Anharmonic zero-point energy of NF₂

In dimensionless normal coordinates q ∈ ℝ³, without rotational and Coriolis terms, model NF₂ by H = Σωᵢ(pᵢ² + qᵢ²)/2 + V₃ + V₄ + 0.01Σqᵢ⁶, with pᵢ = −i∂ᵢ. In cm⁻¹, ω₁ = 1095 (N–F stretch), ω₂ = 934 (N–F stretch) and ω₃ = 574 (bend), and

V₃ = −37q₁³ − 29q₁²q₃ − 151q₁q₂² − 13q₁q₃² − 33q₂²q₃ − 18q₃³,
V₄ = 1.3q₁⁴ + 22q₁²q₂² + 0.23q₁²q₃² + 12q₁q₂²q₃ + 4.2q₂⁴ − 3.7q₂²q₃² + 0.9q₃⁴.

These are the leading terms, rounded, of a fit to B3LYP/def2-TZVPP gradients, and the sextic wall is added by hand. Bound the lowest eigenvalue E. All claims are about this model, not about experiment.

Bounds, including any figure marked "at least", are rounded outwards (lower ones down, upper ones up), and the threshold for t is rounded up. Widths and percentages come from the printed numbers.

The wall is needed. Without it, the potential along q = t(−1, 2, 3) is 4998.5t² − 211t³ − 45.73t⁴, negative beyond t = 8.40, so a wave packet moved out there has arbitrarily low energy.

The harmonic ground state has energy 1301.5, plus ¾(1.3 + 4.2 + 0.9) + ¼(22 + 0.23 − 3.7) = 9.4325 from V₄ and 0.05625 from the wall. So E ≤ 1310.98875. At second order, V₃'s mean slopes lower this by 137.5²/2190 + 58²/1148 = 11.56, and its three-quantum states by 2.58 (1.92 from q₁q₂²). The result, 1296.85, is no bound.

For polynomials Wᵢ(q), ‖(∂ᵢ + Wᵢ)ψ‖² ≥ 0 says that pᵢ² ≥ ∂ᵢWᵢ − Wᵢ². So E ≥ L if the potential plus Σωᵢ(∂ᵢWᵢ − Wᵢ²)/2 − L is a sum of squares. A semidefinite program finds W and Gram matrices of sizes 13 and 7, which are then made exact and checked. The slack is the distance from L to the best upper bound, 1297.18, relative to the 13.8 by which the harmonic state lies above that.

terms in Wᵢ | coefficients | L | slack | time
linear | 7 | 990.0 | 2230% | 100 ms
linear, and qᵢ², qᵢ³ | 12 | 1178.4 | 861% | 90 ms
any quadratic (without qᵢ³) | 17 | 1283.4 | 99.9% | 100 ms
cubic in qᵢ and one other mode | 30 | 1293.4 | 27% | 90 ms
any cubic | 33 | 1293.6 | 26% | 100 ms

Ritz's method gives E ≤ 1299.59 with up to 2 quanta (10 states), 1297.19 with up to 4 quanta (35 states) and 1297.18 with up to 6 quanta (84 states). Up to 14 quanta change none of these digits.

The last certificate's largest terms are

W₁ ≈ q₁ − 0.083 − 0.045q₂² − 0.033q₁² − 0.016q₁q₃
W₂ ≈ 1.002q₂ − 0.105q₁q₂ − 0.02q₂q₃ + 0.003q₁²q₂ − 0.003q₂q₃²
W₃ ≈ 0.997q₃ − 0.064 − 0.031q₃² − 0.024q₂² − 0.019q₁²

To first order, −151q₁q₂² calls for 2·(−151)/2963 = −0.10 as the coefficient of q₁q₂ in W₂; the optimum has −0.11. The dual program is a relaxation: it minimizes the energy over moments of q that obey just these inequalities. The next table gives the fall in L when one Wᵢ alone is kept linear, and uncertified moments for linear W / cubic W / the best Ritz state.

mode | loss | ⟨q⟩ | ⟨q²⟩ | ⟨q⁴⟩
1 (1095) | 100 | 0.054 / 0.126 / 0.124 | 0.681 / 0.522 / 0.520 | 40.43 / 0.65 / 0.82
2 (934) | 21 | 0 | 0.613 / 0.508 / 0.505 | 18.10 / 0.51 / 0.77
3 (574) | 34 | 0.068 / 0.103 / 0.102 | 0.841 / 0.518 / 0.517 | 51.28 / 0.79 / 0.81

Of the first row's slack, the second row (one-mode terms) removes 61%, and the fourth (those and pairs of modes) 98.8%. For this model of NF₂, 1293.6 ≤ E ≤ 1297.18, a width of 0.28% of E. The harmonic value 1301.5 is too high by at least 4.3, and the second-order one is not excluded. With the wall raised from 0.01, the same methods give [1294.7, 1297.4] (width 2.7) at 0.03 and [1296.1, 1297.8] (width 1.7) at 0.1.

Gaps and ratios use the printed bounds unless stated. Intermediate decimals and uncertified values are each rounded from full precision, but the second-order result uses the printed terms. The final lower bound is the row 'any cubic', and needs its whole certificate, not just the terms printed.